A sum of squares for the cluster model in a field on a wheel with six spokes

Each site has a spin ½ with Pauli matrices X, Y, Z, and a string is a product of these. Enclose the lowest eigenvalue E₀ of
  H = −3X₁Z₂Z₆Z₇ − 3Z₁X₂Z₃Z₇ − 3Z₂X₃Z₄Z₇ − 4Z₃X₄Z₅Z₇ − 4Z₄X₅Z₆Z₇ − 3Z₁Z₅X₆Z₇ − 2Z₁Z₂Z₃Z₄Z₅Z₆X₇ − 2X₁ − 2X₂ − X₃ − 3X₄ − 3X₅ − X₆ − 3X₇

Bounds are rounded outwards (lower ones down, upper ones up). Unless stated otherwise, percentages come from the rounded numbers as printed.

Giving each term its own lowest eigenvalue, E₀ ≥ −37. The aim is to write the energy as a constant plus squares A†A, whose means cannot be negative. H is unchanged by the site permutation (1 2)(3 6)(4 5). Average the ground state over the group that this generates, and write ≃ between operators that then have equal means. Then H ≃ −6Z₁X₂Z₃Z₇ − 6Z₁Z₅X₆Z₇ − 8Z₃X₄Z₅Z₇ − 2Z₁Z₂Z₃Z₄Z₅Z₆X₇ − 4X₁ − 2X₃ − 6X₄ − 3X₇. In A†A, two strings with real coefficients leave a cross term only if they commute, and a relative factor i reverses that. Take
  A₁ = 7 − 2X₁Z₂Z₆Z₇ − 3Z₄X₅Z₆Z₇ − 3X₄ − X₆ − 2iZ₂X₃Y₄Z₇
    A₁†A₁ = 76 − 28X₁Z₂Z₆Z₇ − 42Z₄X₅Z₆Z₇ − 42X₄ − 14X₆ + 12X₁Z₂Z₄X₅ + 12X₁Z₂X₄Z₆Z₇ + 12Z₂X₃X₄X₅Z₆ + 6X₄X₆ − 12Z₂X₃Z₄Z₇ ≃ 76 − 28Z₁X₂Z₃Z₇ − 42Z₃X₄Z₅Z₇ − 42X₄ − 14X₃ + 12X₁Z₂Z₄X₅ + 12Z₁X₂Z₃X₅Z₇ + 12Z₁Z₃X₄X₅X₆ + 6X₃X₅ − 12Z₁Z₅X₆Z₇
  A₂ = 8Z₂X₃Z₄Z₇ − 2X₇ − 5iZ₂X₃Z₄Y₇ − 5X₁Z₂Z₄X₅
    A₂†A₂ = 118 − 80X₇ − 80X₁X₃X₅Z₇ − 20Z₂X₃Z₄Z₇ + 20X₁Z₂Z₄X₅X₇ ≃ 118 − 80X₇ − 80X₁X₃X₅Z₇ − 20Z₁Z₅X₆Z₇ + 20X₁Z₂Z₄X₅X₇
  A₃ = 8 − 4Z₁Z₅X₆Z₇ − 4X₁ − 2iY₃X₄Z₅Z₇ + 3iZ₃X₄Y₅Z₇ − 4Z₁X₂X₄Z₅
    A₃†A₃ = 125 − 64Z₁Z₅X₆Z₇ − 64X₁ − 64Z₁X₂X₄Z₅ − 24Z₁Z₃X₄X₅X₆ + 32X₂X₄X₆Z₇ − 12X₃X₅ − 24Z₁X₂Z₃X₅Z₇ ≃ 125 − 64Z₁Z₅X₆Z₇ − 64X₁ − 64X₁Z₂Z₄X₅ − 24Z₁Z₃X₄X₅X₆ + 32X₁X₃X₅Z₇ − 12X₃X₅ − 24Z₁X₂Z₃X₅Z₇
  A₄ = 5 − 5Z₁Z₂Z₃Z₄Z₅Z₆X₇ − 2X₅
    A₄² = 54 − 50Z₁Z₂Z₃Z₄Z₅Z₆X₇ − 20X₅ ≃ 54 − 50Z₁Z₂Z₃Z₄Z₅Z₆X₇ − 20X₄
  A₅ = 4 − 2X₁Z₂Z₆Z₇ − 4Z₄X₅Z₆Z₇ + 2iZ₄X₅Z₆Y₇ + 3X₁Z₂Z₄X₅
    A₅†A₅ = 49 − 40X₁Z₂Z₆Z₇ − 44Z₄X₅Z₆Z₇ + 40X₁Z₂Z₄X₅ − 8X₁Z₂Z₄X₅X₇ − 16X₇ ≃ 49 − 40Z₁X₂Z₃Z₇ − 44Z₃X₄Z₅Z₇ + 40X₁Z₂Z₄X₅ − 8X₁Z₂Z₄X₅X₇ − 16X₇
Let W = 10A₁†A₁ + 2A₂†A₂ + 5A₃†A₃ + 3A₄² + 5A₅†A₅, and compare it with the energy term by term:
operator | coefficient in W | in 80H
Z₁X₂Z₃Z₇ | 10·(−28) + 5·(−40) = −480 | −480
Z₁Z₅X₆Z₇ | 10·(−12) + 2·(−20) + 5·(−64) = −480 | −480
Z₃X₄Z₅Z₇ | 10·(−42) + 5·(−44) = −640 | −640
Z₁Z₂Z₃Z₄Z₅Z₆X₇ | 3·(−50) = −150 | −160
X₁ | 5·(−64) = −320 | −320
X₃ | 10·(−14) = −140 | −160
X₄ | 10·(−42) + 3·(−20) = −480 | −480
X₇ | 2·(−80) + 5·(−16) = −240 | −240
X₁Z₂Z₄X₅ | 10·12 + 5·(−64) + 5·40 = 0 | 0
Z₁X₂Z₃X₅Z₇ | 10·12 + 5·(−24) = 0 | 0
Z₁Z₃X₄X₅X₆ | 10·12 + 5·(−24) = 0 | 0
X₃X₅ | 10·6 + 5·(−12) = 0 | 0
X₁X₃X₅Z₇ | 2·(−80) + 5·32 = 0 | 0
X₁Z₂Z₄X₅X₇ | 2·20 + 5·(−8) = 0 | 0
1 | 10·76 + 2·118 + 5·125 + 3·54 + 5·49 = 2028 | 0
So 80H ≃ W − 2028 − 10Z₁Z₂Z₃Z₄Z₅Z₆X₇ − 20X₃. As ⟨W⟩ ≥ 0 and no string's mean exceeds 1 in size, E₀ ≥ (−2028 − 10 − 20)/80 = −25.725.

For an upper bound, start from the state with Z₁Z₂Z₃Z₄Z₅Z₆X₇ = Z₁X₂Z₃Z₇ = Z₂X₃Z₄Z₇ = Z₃X₄Z₅Z₇ = Z₁Z₅X₆Z₇ = X₁Z₂Z₆Z₇ = Z₄X₅Z₆Z₇ = 1. With c = cos θ and s = sin θ, U = exp(iθG/2) has U†PU = cP + i·sPG if P anticommutes with G. Apply U in turn for
  G = Y₄X₅Z₆Z₇, c₁ = 24/25, s₁ = −7/25
  G = Z₁Y₅X₆Z₇, c₂ = 24/25, s₂ = −7/25
  G = Y₁X₂Z₃Z₇, c₃ = 24/25, s₃ = −7/25
Only products of the fixed strings have nonzero means in the starting state, so ⟨X₁Z₂Z₆Z₇⟩ = 1, ⟨Z₁X₂Z₃Z₇⟩ = c₃ = 24/25, ⟨Z₂X₃Z₄Z₇⟩ = ⟨Z₄X₅Z₆Z₇⟩ = c₁ = 24/25, ⟨Z₃X₄Z₅Z₇⟩ = c₂ = 24/25, ⟨Z₁Z₅X₆Z₇⟩ = c₂c₃ = 576/625, ⟨Z₁Z₂Z₃Z₄Z₅Z₆X₇⟩ = c₁c₂c₃ = 13824/15625, ⟨X₁⟩ = −s₃ = 7/25, ⟨X₂⟩ = ⟨X₃⟩ = ⟨X₆⟩ = ⟨X₇⟩ = 0, ⟨X₄⟩ = −s₁ = 7/25, ⟨X₅⟩ = −s₂ = 7/25. This gives ⟨H⟩ = −3 − 3·(24/25) − 3·(24/25) − 4·(24/25) − 4·(24/25) − 3·(576/625) − 2·(13824/15625) − 2·(7/25) − 3·(7/25) − 3·(7/25) ≤ −23.2142.

Hence −25.725 ≤ E₀ ≤ −23.2142, a gap of 11% of the trial energy's depth below the spectrum's mean (at 0). Numerically (uncertified) E₀ ≈ −23.9577, so the lower bound has 70% of the slack. Of the unrounded lower bound's slack in the ground state, in shares rounded to add up, the squares in turn hold 19%, 15%, 24%, 16%, 13%, and the leftover terms 13%.